LiHe₂⁵⁺ as an unsymmetric line: a lower bound from the local energy of a Jastrow function, built term by term from a shortlist

Two electrons move around these fixed nuclei, with positions (x, y, z) in bohr:
  1: charge 3 at (0, 0, 0.07)
  2: charge 2 at (0, 0, 1.07)
  3: charge 2 at (0, 0, −1.33)
E is the ground-state energy. In atomic units, without the constant repulsion between the nuclei, H = −∇²/2 + V, where ∇ acts on the coordinates of both electrons, u is the distance between them, and V is 1/u plus the sum over electrons and nuclei of −(charge)/(distance). Write Δ for ∇².
A variational calculation with many Gaussians gives −14.311, a little above E (computed). The task is to prove a lower bound without a basis set.

Terms that are alike share a coefficient, and are written as sums:
  Σ is over all the nuclei
  Σ_A is over nucleus 1
  Σ_B is over nucleus 2
  Σ_C is over nucleus 3
  Σ_K is over the pair (1, 2), 1.0 apart
  Σ_L is over the pair (1, 3), 1.4 apart
  Σ_M is over the pair (2, 3), 2.4 apart
Inside a sum, a is an electron's distance from the first nucleus and b from the second. So |∇a| = 1 and Δa = 2/a, and c = ∇a·∇b is the cosine of the angle between the directions to the two nuclei. Also r² = x² + y² + z². A term for one electron stands for its sum over both.
Terms for both electrons depend on u and, inside a sum, on the electrons' distances a₁ and a₂ from the nucleus, on Hylleraas's coordinates s = a₁ + a₂ and t = a₁ − a₂, and on the scalar product h of their positions measured from it. In those terms p = a₁a₂, and c is instead h/p, the cosine of the angle between the electrons. Then
  |∇s|² = 2, |∇t|² = 2, |∇u|² = 2, |∇h|² = (s² + t²)/2, ∇s·∇t = 0, ∇s·∇u = s(1 − c)/u, ∇s·∇h = sc, ∇t·∇u = t(1 + c)/u, ∇t·∇h = −tc, ∇u·∇h = −u, Δs = 2s/p, Δt = −2t/p, Δu = 4/u, Δh = 0.

The local energy of φ = exp(−S) is
  W = Hφ/φ = V + ΔS/2 − |∇S|²/2.
For any state ψ, integration by parts gives ⟨ψ|H − W|ψ⟩ = ∫|∇ψ − ψ∇φ/φ|²/2 ≥ 0, so E ≥ inf W (Barta's inequality). Here S must be finite inside the region. It may have cusps, but no kink across a surface, which would add a delta function to W. W is concave in the coefficients of S, so optimizing them is a convex problem with one constraint for each configuration, and only a few constraints are active. Adding a multiple of f to S changes W at the rate Δf/2 − ∇S·∇f. It can raise the best bound by at most its coefficient times the sum of these rates, weighted by the active constraints' Lagrange multipliers. Limits are for ε → 0⁺. Where W diverges, the constraint is that its leading coefficient is not negative, and the rates are those of that coefficient. The rates use the printed coefficients. Multipliers and optimized values are only computed. The multipliers add up to 1, apart from those where W diverges, and negligible ones are left out. “Proved” means that W ≥ the bound was verified for all configurations by interval arithmetic on boxes, with 1/r as a coordinate far away, and with each pole bounded through its coefficient. In six dimensions that is costly, so only the last S is proved. To keep it affordable, the optimization holds the coefficient of each pole at a nucleus above 0.036, and that of 1/u above 0.15. The proved bound is rounded down, and the gaps and the final percentage come from the printed energies.

Start with S = α Σ_A(a) + β Σ_B(a) + γ Σ_C(a), a product of orbitals on all the nuclei. W's poles at the nuclei must not be negative, so α ≥ 3, β ≥ 2 and γ ≥ 2. But far away all the ∇a are parallel, so |∇S|² tends to at least 98, and the best bound is only −49. S needs each cusp only near its own nucleus.

The first new term comes from a scan of logarithms and reciprocals of sums over the nuclei, with constants sized from the charges and the variational calculation. Every candidate in turn is added, with all the coefficients roughly optimized, and one is picked by how much of the gap to the computed E it closes, with a penalty for its length. The other candidates shown are sampled afterwards, favouring those that gain, but leaving out any that beat it or nearly tie.

Round 1. About 170 candidates are tried for a term δf, including these:
  f = 1/Σ(1/(1 + a)), for which, with m for the sum, ∇m = Σ((−1/(1 + a)²)∇a), Δm = Σ(2/(1 + a)³ − 2/(a(1 + a)²)) and Δf = 2|∇m|²/m³ − Δm/m².
  f = 1/Σ(1/(2 + a)), for which, with m for the sum, ∇m = Σ((−1/(2 + a)²)∇a), Δm = Σ(2/(2 + a)³ − 2/(a(2 + a)²)) and Δf = 2|∇m|²/m³ − Δm/m².
  f = ln(5 Σ_A(exp(−1.5a)) + Σ_B(exp(−1.5a)) + Σ_C(exp(−1.5a))).
With all the coefficients optimized again:
  f | best δ | bound
  1/Σ(1/(1 + a)) | 9.5 | −16.4
  1/Σ(1/(2 + a)) | 15 | −16.4
  ln(5 Σ_A(exp(−1.5a)) + Σ_B(exp(−1.5a)) + Σ_C(exp(−1.5a))) | −3.1 | −15.3
Keep ln(5 Σ_A(exp(−1.5a)) + Σ_B(exp(−1.5a)) + Σ_C(exp(−1.5a))), so that S = α Σ_A(a) + β Σ_B(a) + γ Σ_C(a) + δ ln(5 Σ_A(exp(−1.5a)) + Σ_B(exp(−1.5a)) + Σ_C(exp(−1.5a))).
Refined further, the optimum has δ ≈ −3.27, γ ≈ −0.026, β ≈ −0.0136 and α ≈ −1.55, and before rounding gives inf W ≈ −15.27 (computed), which leaves a gap of 0.96 to the computed E.
At the optimum, the active constraints are:
  (1) electron 1 at (0.223, 0.001, −0.056), 0.26 from nucleus 1; electron 2 at (−0.334, 0, 0.918), 0.37 from nucleus 2; u ≈ 1.1: multiplier 0.58
  (2) electron 1 at (0.5, 0, 0.15), 0.51 from nucleus 1; electron 2 at (−0.5, 0, 0.15), 0.51 from nucleus 1; u ≈ 1.0: multiplier 0.42
  (3) electron 1 at (ε, 0, 0.07), on nucleus 1; electron 2 at (1.11, 0, 3.09), 2.3 from nucleus 2; u ≈ 3.2: εW → α − 1.4δ − 3 (to three digits), multiplier 0.7

Later terms often gain nothing until others are there, so a larger search, which is not shown, first makes a shortlist. From about 320 simple terms, sized in the same way, it adds many to S, picking each to reduce the mean square of W's shortfall below a goal near the computed E. It then drops the least useful of them until nine are left, and repeats the adding and dropping twice more.
The later rounds go back to the S of round 1, and only decide in what order to add these terms, and when to stop. Each optimizes roughly with every unused one, then fully with the three that look best, and keeps the best of those. Their pairs are tried too, and the best pair is kept instead if it does clearly better and none of the three gains much alone. Only then are the pairs shown, without near-ties. A few other terms are drawn at random for comparison. They are never kept, and are left out if they nearly tie with the best of the three, or beat it.

Round 2. The shortlist has nine candidates for a term ηf, and these look best:
  f = ln(Σ_A(exp(−3a)) + Σ_B(exp(−3a)) + 0.03 Σ_C(exp(−3a))).
  f = Σ(u²/(0.5 + s)³), Δf = Σ(12/(0.5 + s)³ − 12s(1 − c)/(0.5 + s)⁴ − 6su²/(p(0.5 + s)⁴) + 24u²/(0.5 + s)⁵).
  f = ln(1 + u), Δf = 4/(u(1 + u)) − 2/(1 + u)².
Others, for comparison:
  f = Σ_L(a/(0.5 + b)), Δf = Σ_L(2/(a(0.5 + b)) − 2a/(b(0.5 + b)²) − 2c/(0.5 + b)² + 2a/(0.5 + b)³).
  f = Σ_A(t²/((1 + s)(1 + u))), Δf = Σ_A(4/((1 + s)(1 + u)) − 4t²/(p(1 + s)(1 + u)) − 4t²(2 + c)/(u(1 + s)(1 + u)²) + 4t²/((1 + s)(1 + u)³) − 2st²/(p(1 + s)²(1 + u)) + 2st²(1 − c)/(u(1 + s)²(1 + u)²) + 4t²/((1 + s)³(1 + u))).
  f = z/(0.05 + r²), Δf = 8r²z/(0.05 + r²)³ − 10z/(0.05 + r²)².
With all the coefficients optimized again:
  f | rates at (1), (2), (3) | weighted sum | best η | bound
  ln(Σ_A(exp(−3a)) + Σ_B(exp(−3a)) + 0.03 Σ_C(exp(−3a))) | −3.8, 7.0, −2.9 | −1.3 | −0.11 | −15.19
  Σ(u²/(0.5 + s)³) | −2.1, −1.7, −0.16 | −2.0 | −0.074 | −15.15
  ln(1 + u) | −1.5, −2.2, 0 | −1.8 | −0.22 | −15.05
  Σ_L(a/(0.5 + b)) | 0.29, −0.95, 0.53 | 0.14 | 0.16 | −15.25
  Σ_A(t²/((1 + s)(1 + u))) | 0.21, 0.50, −0.50 | −0.018 | no gain (meaning under about 1% of what is left to gain)
  z/(0.05 + r²) | 24, 2.6, 0 | 15 | 0.0029 | −15.24
Keep ln(1 + u), so that S = α Σ_A(a) + β Σ_B(a) + γ Σ_C(a) + δ ln(5 Σ_A(exp(−1.5a)) + Σ_B(exp(−1.5a)) + Σ_C(exp(−1.5a))) + η ln(1 + u).
Refined further, the optimum has η ≈ −0.224, δ ≈ −3.33, γ ≈ −0.0557, β ≈ 0.0218 and α ≈ −1.6, and before rounding gives inf W ≈ −15.05 (computed), which leaves a gap of 0.74.
At the optimum, the active constraints are:
  (1) electron 1 at (0.247, 0.001, 0.003), 0.26 from nucleus 1; electron 2 at (0.389, 0, 0.95), 0.41 from nucleus 2; u ≈ 0.96: multiplier 0.95
  (2) electron 1 at (0.17, 0, −0.02), 0.19 from nucleus 1; electron 2 at (1.04, 0, −0.14), 1.1 from nucleus 1; u ≈ 0.88: multiplier 0.05

Round 3. The shortlist has eight candidates for a term ζf, and these look best:
  f = Σ(t²/(1 + u)), Δf = Σ(4/(1 + u) − 4t²/(p(1 + u)) − 4t²(2 + c)/(u(1 + u)²) + 4t²/(1 + u)³).
  f = Σ(t²/(0.5 + u)), Δf = Σ(4/(0.5 + u) − 4t²/(p(0.5 + u)) − 4t²(2 + c)/(u(0.5 + u)²) + 4t²/(0.5 + u)³).
  f = ln(Σ_A(exp(−3a)) + Σ_B(exp(−3a)) + 0.03 Σ_C(exp(−3a))).
Others, for comparison:
  f = Σ_L(1/(0.5 + ab)), Δf = Σ_L(−2a/(b(0.5 + ab)²) − 2b/(a(0.5 + ab)²) − 2c/(0.5 + ab)² + 2a²/(0.5 + ab)³ + 2b²/(0.5 + ab)³ + 4abc/(0.5 + ab)³).
  f = ln(1.5 Σ_A(exp(−4a)) + Σ_B(exp(−4a)) + Σ_C(exp(−4a))).
With all the coefficients optimized again:
  f | rates at (1), (2) | weighted sum | best ζ | bound
  Σ(t²/(1 + u)) | −2.3, −3.3 | −2.4 | −0.050 | −14.97
  Σ(t²/(0.5 + u)) | −3.4, −5.2 | −3.5 | −0.042 | −14.94
  ln(Σ_A(exp(−3a)) + Σ_B(exp(−3a)) + 0.03 Σ_C(exp(−3a))) | −2.1, 1.1 | −1.9 | −0.17 | −14.85
  Σ_L(1/(0.5 + ab)) | 2.0, 0.39 | 1.9 | 0.015 | −15.02
  ln(1.5 Σ_A(exp(−4a)) + Σ_B(exp(−4a)) + Σ_C(exp(−4a))) | −3.0, 1.1 | −2.8 | −0.068 | −14.90
Keep ln(Σ_A(exp(−3a)) + Σ_B(exp(−3a)) + 0.03 Σ_C(exp(−3a))), so that S = α Σ_A(a) + β Σ_B(a) + γ Σ_C(a) + δ ln(5 Σ_A(exp(−1.5a)) + Σ_B(exp(−1.5a)) + Σ_C(exp(−1.5a))) + η ln(1 + u) + ζ ln(Σ_A(exp(−3a)) + Σ_B(exp(−3a)) + 0.03 Σ_C(exp(−3a))).
Refined further, the optimum has ζ ≈ −0.172, η ≈ −0.205, δ ≈ −2.23, γ ≈ −0.0291, β ≈ 0.0284 and α ≈ −0.565, and before rounding gives inf W ≈ −14.85 (computed), which leaves a gap of 0.54.
At the optimum, the active constraints are:
  (1) electron 1 at (0.1498, 0, −0.0065), 0.17 from nucleus 1; electron 2 at (0.9156, 0, −0.4005), 1.0 from nucleus 1; u ≈ 0.86: multiplier 0.41
  (2) electron 1 at (−0.32, 0, 0.44), 0.49 from nucleus 1; electron 2 at (0.38, 0, −0.34), 0.56 from nucleus 1; u ≈ 1.0: multiplier 0.38
  (3) electron 1 at (0.13, 0, 0.23), 0.21 from nucleus 1; electron 2 at (0.32, 0, 1.1), 0.32 from nucleus 2; u ≈ 0.89: multiplier 0.21

Round 4. The shortlist has seven candidates for a term κf, and these look best:
  f = Σ(u²/(0.5 + s)³).
  f = Σ_A(t²/(0.5 + u)), Δf = Σ_A(4/(0.5 + u) − 4t²/(p(0.5 + u)) − 4t²(2 + c)/(u(0.5 + u)²) + 4t²/(0.5 + u)³).
  f = Σ(t²/(0.5 + u)).
Others, for comparison:
  f = Σ_A(u²/(0.5 + s)), Δf = Σ_A(12/(0.5 + s) − 4s(1 − c)/(0.5 + s)² − 2su²/(p(0.5 + s)²) + 4u²/(0.5 + s)³).
  f = ln(0.03 Σ_A(exp(−3a)) + Σ_B(exp(−3a)) + Σ_C(exp(−3a))).
  f = Σ_C(ln(1 + a)), Δf = Σ_C(2/(a(1 + a)) − 1/(1 + a)²).
With all the coefficients optimized again:
  f | rates at (1), (2), (3) | weighted sum | best κ | bound
  Σ(u²/(0.5 + s)³) | 2.2, −1.6, 1.8 | 0.67 | 0.071 | −14.82
  Σ_A(t²/(0.5 + u)) | −6.8, 1.2, −4.8 | −3.3 | −0.058 | −14.74
  Σ(t²/(0.5 + u)) | −5.8, −2.2, −2.9 | −3.8 | −0.018 | −14.82
  Σ_A(u²/(0.5 + s)) | 3.9, −3.7, 3.9 | 1.0 | 0.042 | −14.82
  ln(0.03 Σ_A(exp(−3a)) + Σ_B(exp(−3a)) + Σ_C(exp(−3a))) | 5.5, −3.3, −6.6 | −0.39 | no gain
  Σ_C(ln(1 + a)) | 0.54, 0.40, −1.1 | 0.14 | no gain
Keep Σ_A(t²/(0.5 + u)), so that S = α Σ_A(a) + β Σ_B(a) + γ Σ_C(a) + δ ln(5 Σ_A(exp(−1.5a)) + Σ_B(exp(−1.5a)) + Σ_C(exp(−1.5a))) + η ln(1 + u) + ζ ln(Σ_A(exp(−3a)) + Σ_B(exp(−3a)) + 0.03 Σ_C(exp(−3a))) + κ Σ_A(t²/(0.5 + u)).
Refined further, the optimum has κ ≈ −0.0597, ζ ≈ −0.185, η ≈ −0.287, δ ≈ −2.11, γ ≈ 0.00541, β ≈ 0.0781 and α ≈ −0.448, and before rounding gives inf W ≈ −14.74 (computed), which leaves a gap of 0.43.
At the optimum, the active constraints are:
  (1) electron 1 at (0.32, 0, −0.37), 0.54 from nucleus 1; electron 2 at (0.37, 0, 0.47), 0.54 from nucleus 1; u ≈ 0.84: multiplier 0.36
  (2) electron 1 at (0.26, 0, 0.06), 0.26 from nucleus 1; electron 2 at (0.69, 0, 0.55), 0.84 from nucleus 1; u ≈ 0.65: multiplier 0.3
  (3) electron 1 at (0.3, 0, 1.07), 0.30 from nucleus 2; electron 2 at (0.32, 0, 0.18), 0.34 from nucleus 1; u ≈ 0.89: multiplier 0.2
  (4) electron 1 at (−0.41, 0.01, 0.42), 0.54 from nucleus 1; electron 2 at (0.42, 0, −0.29), 0.55 from nucleus 1; u ≈ 1.1: multiplier 0.13
  (5) electron 1 at (0.18, 0, −0.14), 0.28 from nucleus 1; electron 2 at (0.29, 0, −1.1), 0.37 from nucleus 3; u ≈ 0.97: multiplier 0.01
  (6) electron 1 at (ε², 0, 0.07), on nucleus 1; electron 2 at (0.8ε, 0, 0.07 − 0.7ε), on nucleus 1; u → 0: ε²W → α − 1.4δ − 2.86ζ − 3 (to three digits), multiplier 1.1

Round 5. The shortlist has six candidates for a term νf, and these look best:
  f = Σ(t⁴/(0.5 + s)⁴), Δf = Σ(24t²/(0.5 + s)⁴ − 8t⁴/(p(0.5 + s)⁴) − 8st⁴/(p(0.5 + s)⁵) + 40t⁴/(0.5 + s)⁶).
  f = Σ(u²/(0.5 + s)³).
  f = Σ_L(1/(0.05 + ab)), Δf = Σ_L(−2a/(b(0.05 + ab)²) − 2b/(a(0.05 + ab)²) − 2c/(0.05 + ab)² + 2a²/(0.05 + ab)³ + 2b²/(0.05 + ab)³ + 4abc/(0.05 + ab)³).
Others, for comparison:
  f = ln(Σ_A(exp(−6a)) + Σ_B(exp(−6a)) + 2 Σ_C(exp(−6a))).
  f = ln(Σ_A(exp(−2.5a)) + 0.03 Σ_B(exp(−2.5a)) + Σ_C(exp(−2.5a))).
With all the coefficients optimized again:
  f | rates at (1), (2), (3), (4), (5), (6) | weighted sum | best ν | bound
  Σ(t⁴/(0.5 + s)⁴) | 0.055, 0.57, 1.1, 0.069, 1.3, 0 | 0.43 | 0.057 | −14.72
  Σ(u²/(0.5 + s)³) | 0.29, 2.3, 1.7, −1.5, 2.2, 0 | 0.96 | 0.086 | −14.69
  Σ_L(1/(0.05 + ab)) | 8.9, 26, 17, 11, 17, −560 | −600 | −0.00027 | −14.67
  ln(Σ_A(exp(−6a)) + Σ_B(exp(−6a)) + 2 Σ_C(exp(−6a))) | 18, 8.1, −5.2, 16, −14, −6.0 | 3.2 | no gain
  ln(Σ_A(exp(−2.5a)) + 0.03 Σ_B(exp(−2.5a)) + Σ_C(exp(−2.5a))) | 3.5, 2.2, 2.6, 4.2, −4.2, −2.4 | 0.30 | no gain
Keep Σ_L(1/(0.05 + ab)), so that S = α Σ_A(a) + β Σ_B(a) + γ Σ_C(a) + δ ln(5 Σ_A(exp(−1.5a)) + Σ_B(exp(−1.5a)) + Σ_C(exp(−1.5a))) + η ln(1 + u) + ζ ln(Σ_A(exp(−3a)) + Σ_B(exp(−3a)) + 0.03 Σ_C(exp(−3a))) + κ Σ_A(t²/(0.5 + u)) + ν Σ_L(1/(0.05 + ab)).
Refined further, the optimum has ν ≈ −0.000272, κ ≈ −0.136, ζ ≈ −0.2, η ≈ −0.285, δ ≈ −1.87, γ ≈ 0.113, β ≈ 0.201 and α ≈ −0.309, and before rounding gives inf W ≈ −14.67 (computed), which leaves a gap of 0.36.
At the optimum, the active constraints are:
  (1) electron 1 at (0.185, 0, −0.023), 0.21 from nucleus 1; electron 2 at (0.445, 0, 0.507), 0.62 from nucleus 1; u ≈ 0.59: multiplier 0.61
  (2) electron 1 at (0.27, 0, 1.19), 0.30 from nucleus 2; electron 2 at (0.4, 0, 0.05), 0.40 from nucleus 1; u ≈ 1.1: multiplier 0.19
  (3) electron 1 at (0.5, 0, 0.24), 0.53 from nucleus 1; electron 2 at (−0.5, 0, 0.24), 0.53 from nucleus 1; u ≈ 1.0: multiplier 0.15
  (4) electron 1 at (0.34, 0, −1.19), 0.37 from nucleus 3; electron 2 at (0.4, 0, 0.13), 0.40 from nucleus 1; u ≈ 1.3: multiplier 0.05
  (5) electron 1 at (ε², 0, 0.07), on nucleus 1; electron 2 at (0.8ε, 0, 0.07 − 0.6ε), on nucleus 1; u → 0: ε²W → α − 1.4δ − 2.86ζ − 560ν − 3 (to three digits), multiplier 0.041

Round 6. The shortlist has five candidates for a term τf, and these look best:
  f = Σ(u²/(0.5 + s)³).
  f = Σ_M(ab/(a + b)), Δf = Σ_M(2a/(b(a + b)) + 2b/(a(a + b)) + 2c/(a + b) − 2a(2 + c)/(a + b)² − 2b(2 + c)/(a + b)² + 4ab(1 + c)/(a + b)³).
  f = Σ(t²/(0.5 + u)).
Others, for comparison:
  f = ln(Σ_A(exp(−4a)) + Σ_B(exp(−4a)) + 0.1 Σ_C(exp(−4a))).
  f = Σ(1/(0.5 + s)), Δf = Σ(4/(0.5 + s)³ − 2s/(p(0.5 + s)²)).
  f = Σ_L(ln(0.5 + ab)), Δf = Σ_L(2a/(b(0.5 + ab)) + 2b/(a(0.5 + ab)) + 2c/(0.5 + ab) − a²/(0.5 + ab)² − b²/(0.5 + ab)² − 2abc/(0.5 + ab)²).
  f = ln(Σ_A(exp(−4a)) + Σ_B(exp(−4a)) + 0.7 Σ_C(exp(−4a))).
With all the coefficients optimized again:
  f | rates at (1), (2), (3), (4), (5) | weighted sum | best τ | bound
  Σ(u²/(0.5 + s)³) | 1.6, 0.57, −1.5, 0.83, 0 | 0.90 | 0.060 | −14.63
  Σ_M(ab/(a + b)) | −0.27, −0.21, −0.76, 0.27, 0 | −0.31 | −0.33 | −14.59
  Σ(t²/(0.5 + u)) | −3.4, −1.6, 4, −1.8, 0 | −1.9 | −0.016 | −14.65
  ln(Σ_A(exp(−4a)) + Σ_B(exp(−4a)) + 0.1 Σ_C(exp(−4a))) | −2.21, 0.605, 8.79, 1.87, −3.93 | 0.018 | no gain
  Σ(1/(0.5 + s)) | 0.34, 1.1, 1.5, 0.49, −4.0 | 0.50 | 0.012 | −14.66
  Σ_L(ln(0.5 + ab)) | 0.15, −3.7, −3.9, −1.1, 2.8 | −1.1 | −0.046 | −14.63
  ln(Σ_A(exp(−4a)) + Σ_B(exp(−4a)) + 0.7 Σ_C(exp(−4a))) | −2.05, 0.690, 8.86, −1.67, −3.92 | −0.035 | no gain
Keep Σ_M(ab/(a + b)), so that S = α Σ_A(a) + β Σ_B(a) + γ Σ_C(a) + δ ln(5 Σ_A(exp(−1.5a)) + Σ_B(exp(−1.5a)) + Σ_C(exp(−1.5a))) + η ln(1 + u) + ζ ln(Σ_A(exp(−3a)) + Σ_B(exp(−3a)) + 0.03 Σ_C(exp(−3a))) + κ Σ_A(t²/(0.5 + u)) + ν Σ_L(1/(0.05 + ab)) + τ Σ_M(ab/(a + b)).
Refined further, the optimum has τ ≈ −0.32, ν ≈ −0.000435, κ ≈ −0.134, ζ ≈ −0.176, η ≈ −0.288, δ ≈ −2.21, γ ≈ 0.219, β ≈ 0.346 and α ≈ −0.738, and before rounding gives inf W ≈ −14.592 (computed), which leaves a gap of 0.28.
At the optimum, the active constraints are:
  (1) electron 1 at (0.41, 0, 0.45), 0.56 from nucleus 1; electron 2 at (0.51, 0, −0.44), 0.72 from nucleus 1; u ≈ 0.90: multiplier 0.5
  (2) electron 1 at (0.33, 0, 1.06), 0.33 from nucleus 2; electron 2 at (0.44, 0, 0.05), 0.44 from nucleus 1; u ≈ 1.0: multiplier 0.25
  (3) electron 1 at (0.106, 0, 0.034), 0.11 from nucleus 1; electron 2 at (0.284, 0, 0.497), 0.51 from nucleus 1; u ≈ 0.50: multiplier 0.21
  (4) electron 1 at (−0.61, 0, 0.28), 0.65 from nucleus 1; electron 2 at (0.61, 0, 0.28), 0.65 from nucleus 1; u ≈ 1.2: multiplier 0.03
  (5) electron 1 at (0, 0, 0.03), 0.040 from nucleus 1; electron 2 at (0, 0, −0.19), 0.26 from nucleus 1; u ≈ 0.22: multiplier 0.01

Round 7. The shortlist has four candidates for a term ξf, and these look best:
  f = Σ(t²/(0.5 + u)).
  f = Σ(u²/(0.5 + s)³).
  f = Σ(t²/(1 + u)).
Others, for comparison:
  f = ln(0.2 Σ_A(exp(−3a)) + Σ_B(exp(−3a)) + Σ_C(exp(−3a))).
  f = Σ_C(ln(0.5 + a)), Δf = Σ_C(2/(a(0.5 + a)) − 1/(0.5 + a)²).
  f = Σ_M(ln(0.2 + ab)), Δf = Σ_M(2a/(b(0.2 + ab)) + 2b/(a(0.2 + ab)) + 2c/(0.2 + ab) − a²/(0.2 + ab)² − b²/(0.2 + ab)² − 2abc/(0.2 + ab)²).
With all the coefficients optimized again:
  f | rates at (1), (2), (3), (4), (5) | weighted sum | best ξ | bound
  Σ(t²/(0.5 + u)) | −3.6, −0.94, −7.0, 3.5, −10 | −3.5 | −0.0080 | −14.571
  Σ(u²/(0.5 + s)³) | 0.62, 1.2, 0.79, −1.2, 6.6 | 0.81 | 0.028 | −14.575
  Σ(t²/(1 + u)) | −2.5, −0.50, −3.9, 2.7, −4.6 | −2.2 | −0.0087 | −14.578
  ln(0.2 Σ_A(exp(−3a)) + Σ_B(exp(−3a)) + Σ_C(exp(−3a))) | 2.9, 1.7, −13, 7.6, −47 | −1.1 | −0.019 | −14.581
  Σ_C(ln(0.5 + a)) | 0.14, −0.62, 0.16, −1.0, 4.0 | −0.041 | no gain
  Σ_M(ln(0.2 + ab)) | −0.50, −2.3, 1.2, −2.6, 0.78 | −0.64 | −0.0050 | −14.589
Some pairs, as ξf + θg:
  f | g | best ξ, θ | bound
  Σ(t²/(0.5 + u)) | Σ(u²/(0.5 + s)³) | −0.010, 0.029 | −14.555
  Σ(t²/(0.5 + u)) | Σ(t²/(1 + u)) | −0.14, 0.16 | −14.532
  Σ(u²/(0.5 + s)³) | Σ(t²/(1 + u)) | 0.026, −0.0071 | −14.561
Keep Σ(t²/(0.5 + u)) and Σ(t²/(1 + u)), so that S = α Σ_A(a) + β Σ_B(a) + γ Σ_C(a) + δ ln(5 Σ_A(exp(−1.5a)) + Σ_B(exp(−1.5a)) + Σ_C(exp(−1.5a))) + η ln(1 + u) + ζ ln(Σ_A(exp(−3a)) + Σ_B(exp(−3a)) + 0.03 Σ_C(exp(−3a))) + κ Σ_A(t²/(0.5 + u)) + ν Σ_L(1/(0.05 + ab)) + τ Σ_M(ab/(a + b)) + ξ Σ(t²/(0.5 + u)) + θ Σ(t²/(1 + u)).
Refined further, the optimum has θ ≈ 0.163, ξ ≈ −0.135, τ ≈ −0.447, ν ≈ −0.000658, κ ≈ −0.104, ζ ≈ −0.149, η ≈ −0.328, δ ≈ −2.49, γ ≈ 0.228, β ≈ 0.37 and α ≈ −1.03, and before rounding gives inf W ≈ −14.532 (computed), which leaves a gap of 0.22.
At the optimum, the active constraints are:
  (1) electron 1 at (−0.05, 0.4, 0.43), 0.54 from nucleus 1; electron 2 at (0.66, 0, −0.44), 0.83 from nucleus 1; u ≈ 1.2: multiplier 0.49
  (2) electron 1 at (0, 0.27, 0.21), 0.30 from nucleus 1; electron 2 at (0.49, 0, 0.51), 0.66 from nucleus 1; u ≈ 0.63: multiplier 0.2
  (3) electron 1 at (0.28, 0, 0.99), 0.29 from nucleus 2; electron 2 at (0.38, 0, 0.07), 0.38 from nucleus 1; u ≈ 0.93: multiplier 0.16
  (4) electron 1 at (0.037, 0, 0.01), 0.070 from nucleus 1; electron 2 at (0.285, 0, −0.049), 0.31 from nucleus 1; u ≈ 0.25: multiplier 0.11
  (5) electron 1 at (−0.02, 0, −0.12), 0.19 from nucleus 1; electron 2 at (0.56, 0, −0.41), 0.74 from nucleus 1; u ≈ 0.65: multiplier 0.04
  (6) electron 1 at (ε, 0, 1.07), on nucleus 2; electron 2 at (0.7/ε, 0, 0.7/ε), far away: εW → β − 0.7δ − 2.86ζ + τ − 2ξ − 2θ − 2 (to three digits), multiplier 0.076

Round 8. The shortlist has two candidates for a term ωf:
  f = Σ(u²/(0.5 + s)³).
  f = Σ(t⁴/(0.5 + s)⁴).
Others, for comparison:
  f = ln(Σ_A(exp(−2.5a)) + 2 Σ_B(exp(−2.5a)) + Σ_C(exp(−2.5a))).
  f = Σ_K(ln(0.2 + ab)), Δf = Σ_K(2a/(b(0.2 + ab)) + 2b/(a(0.2 + ab)) + 2c/(0.2 + ab) − a²/(0.2 + ab)² − b²/(0.2 + ab)² − 2abc/(0.2 + ab)²).
  f = Σ_M(ln(0.5 + ab)), Δf = Σ_M(2a/(b(0.5 + ab)) + 2b/(a(0.5 + ab)) + 2c/(0.5 + ab) − a²/(0.5 + ab)² − b²/(0.5 + ab)² − 2abc/(0.5 + ab)²).
  f = Σ_L(1/(0.5 + ab)).
With all the coefficients optimized again:
  f | rates at (1), (2), (3), (4), (5), (6) | weighted sum | best ω | bound
  Σ(u²/(0.5 + s)³) | −0.29, 0.99, 1.4, 6.2, 1.8, 0 | 1.0 | 0.047 | −14.497
  Σ(t⁴/(0.5 + s)⁴) | 0.16, 0.34, 0.84, 0.069, 0.53, 0 | 0.31 | 0.037 | −14.524
  ln(Σ_A(exp(−2.5a)) + 2 Σ_B(exp(−2.5a)) + Σ_C(exp(−2.5a))) | 5.06, 1.20, −1.34, −21.6, 0.0901, −2.40 | −0.050 | no gain
  Σ_K(ln(0.2 + ab)) | −4.2, −1.7, −1.5, 35, −1.3, 5.0 | 1.5 | 0.013 | −14.518
  Σ_M(ln(0.5 + ab)) | −0.77, −0.22, 0.45, −0.20, 0.10, 4.8 | −0.0025 | no gain
  Σ_L(1/(0.5 + ab)) | 3.3, 3.9, 3.2, −31, −0.46, 0 | −0.52 | −0.014 | −14.529
Keep Σ(u²/(0.5 + s)³), so that S = α Σ_A(a) + β Σ_B(a) + γ Σ_C(a) + δ ln(5 Σ_A(exp(−1.5a)) + Σ_B(exp(−1.5a)) + Σ_C(exp(−1.5a))) + η ln(1 + u) + ζ ln(Σ_A(exp(−3a)) + Σ_B(exp(−3a)) + 0.03 Σ_C(exp(−3a))) + κ Σ_A(t²/(0.5 + u)) + ν Σ_L(1/(0.05 + ab)) + τ Σ_M(ab/(a + b)) + ξ Σ(t²/(0.5 + u)) + θ Σ(t²/(1 + u)) + ω Σ(u²/(0.5 + s)³).
Refined further, the optimum has ω ≈ 0.047, θ ≈ 0.144, ξ ≈ −0.118, τ ≈ −0.413, ν ≈ −0.000638, κ ≈ −0.101, ζ ≈ −0.159, η ≈ −0.392, δ ≈ −2.41, γ ≈ 0.222, β ≈ 0.36 and α ≈ −0.939, and before rounding gives inf W ≈ −14.497 (computed), which leaves a gap of 0.19.
The search went on, but no later round gained much, so the rest of the shortlist is left unused.

With the coefficients rounded one at a time, optimizing the rest again, and with room left for the interval arithmetic,
  S = −0.923 Σ_A(a) + 0.354 Σ_B(a) + 0.22 Σ_C(a) − 2.4 ln(5 Σ_A(exp(−1.5a)) + Σ_B(exp(−1.5a)) + Σ_C(exp(−1.5a))) − 0.394 ln(1 + u) − 0.16 ln(Σ_A(exp(−3a)) + Σ_B(exp(−3a)) + 0.03 Σ_C(exp(−3a))) − 0.1 Σ_A(t²/(0.5 + u)) − 0.0006 Σ_L(1/(0.05 + ab)) − 0.4 Σ_M(ab/(a + b)) − 0.114 Σ(t²/(0.5 + u)) + 0.14 Σ(t²/(1 + u)) + 0.05 Σ(u²/(0.5 + s)³)
is proved to give E ≥ −14.52. Without the electrons' repulsion the energy would be −15.991 (computed), so the bound recovers about 88% of what the repulsion adds.